The mixture A₅B₄C in a one-dimensional trap, with contact forces

Five bosons A of mass 2, four bosons B of mass 6 and one particle C of mass 1 move in ℝ, each with p²/2m + ½mx² (ħ = ω = 1). A pair at distance r has V = −0.1δ(r) for AA, V = −0.1δ(r) for AB, V = 0.2δ(r) for AC, V = 0.1δ(r) for BB and V = 0.1δ(r) for BC. E is the ground-state energy.

Bounds, including those on the pairs' levels, are rounded outwards (lower ones down, upper ones up). The gap and percentages come from the printed numbers.

The total mass is 10 + 24 + 1 = 35. Post's identity makes H − 1/2 a sum of pair terms ½wp² + ½kr² + V, with k = mm′/35 and w = (m + m′)²/(35mm′). For gδ(r) the lowest level is η√(wk), where 2Γ(¾ − η/2)/Γ(¼ − η/2) = −γ and γ = g/(w³k)^¼.
pair | number | k | w | √(wk) | γ | η | level ≥
AA | 10 | 4/35 | 4/35 | 0.1143 | −0.8750 | −0.2012 | −0.0230
AB | 20 | 12/35 | 16/105 | 0.2286 | −0.5358 | 0.1255 | 0.0286
AC | 5 | 2/35 | 9/70 | 0.08571 | 1.9052 | 1.0706 | 0.0917
BB | 6 | 36/35 | 4/35 | 0.34286 | 0.50518 | 0.73549 | 0.2521
BC | 4 | 6/35 | 7/30 | 0.2000 | 0.4629 | 0.7191 | 0.1438
So E ≥ 0.5 − 10 × 0.0230 + 20 × 0.0286 + 5 × 0.0917 + 6 × 0.2521 + 4 × 0.1438 = 3.3883.

The internal kinetic energy of A₅ and B₄ can be reshared, since any normalized mix of pᵢ − P/N, pⱼ − P′/N′ and two species' relative momentum is conjugate to r, with P and P′ their total momenta. A share s from N bosons of total mass M gives like pairs w = 4s/M, and n unlike pairs √w = Σ√(s(N − 1)²/Mn) + √((M + M′)²/35MM′n). A gives 0.385 (was 2/7) to AA, 0.596 (was 24/35) to AB and 0.019 (was 1/35) to AC; B gives 0.541 (was 2/7) to AB, 0.442 (was 24/35) to BB and 0.017 (was 1/35) to BC (70 ms to optimize).
pair | w, rounded down | √(wk) | γ | η | level ≥
AA | 0.385 × 2/5 ≥ 0.15400 | 0.1327 | −0.69962 | −0.0225 | −0.0030
AB | [√(0.596 × 2/25) + √(0.541 × 3/160) + √(289/42000)]² ≥ 0.16162 | 0.2354 | −0.5127 | 0.1450 | 0.0341
AC | [√(0.019 × 8/25) + √(121/1750)]² ≥ 0.11622 | 0.08149 | 2.055 | 1.0913 | 0.0889
BB | 0.442 × 1/6 ≥ 0.073666 | 0.2753 | 0.70225 | 0.8052 | 0.2216
BC | [√(0.017 × 3/32) + √(125/672)]² ≥ 0.22204 | 0.1951 | 0.4805 | 0.7260 | 0.1416
Now E ≥ 0.5 − 10 × 0.0030 + 20 × 0.0341 + 5 × 0.0889 + 6 × 0.2216 + 4 × 0.1416 = 3.4925.

From above take exp(−½Σar²), with a = 0.19 for AA, 0.47 for AB, 0.013 for AC, 0.79 for BB and 0.14 for BC. A pair has ⟨r²⟩ = (1/2)R and ⟨δ⟩ = 1/√(πR), where R is its resistance in a network of conductances a. Modes within A have stiffness 5 × 0.19 + 4 × 0.47 + 1 × 0.013 = 2.843 and within B have stiffness 5 × 0.47 + 4 × 0.79 + 1 × 0.14 = 5.65. Energies are rounded up.
pair | R | (1/4)a(1/m + 1/m′) | (1/4)kR | ⟨V⟩ | all such pairs
AA | 2/2.843 ≈ 0.7035 | 0.04750 | 0.02010 | −0.06726 | 0.00340
AB | (4/5)/2.843 + (3/4)/5.65 + 1/9.4582 ≈ 0.51986 | 0.07834 | 0.04456 | −0.07824 | 0.89320
AC | (4/5)/2.843 + 1/0.5935 ≈ 1.9663 | 0.00488 | 0.02809 | 0.08047 | 0.56720
BB | 2/5.65 ≈ 0.3540 | 0.06584 | 0.09103 | 0.09483 | 1.51020
BC | (3/4)/5.65 + 1/0.62455 ≈ 1.7339 | 0.04084 | 0.07431 | 0.04285 | 0.63200
With the centre of mass, E ≤ 4.1060.

So 3.4925 ≤ E ≤ 4.1060. The gap 0.6135 is 18% of the trial state's Σ|⟨V⟩| = 3.38, and resharing closed 15% of Post's. Gaussians of the unrounded widths overshoot the reshared levels by totals of 0.1057 for AA, 0.1988 for AB, 0.1722 for AC, 0.0977 for BB and 0.0303 for BC, leaving 0.0088 for the trial state's extra kinetic energy and rounding. Attraction wins, as E is below the free 5.

Changing only AB gives:
V for AB | A's share to AB | Post | reshared | upper
0.1δ(r) | 0.417 | 6.230 | 6.392 | 6.928
−0.05δ(r) | 0.523 | 4.332 | 4.433 | 4.869
−0.2δ(r) | 0.708 | 0.854 | 1.207 | 2.437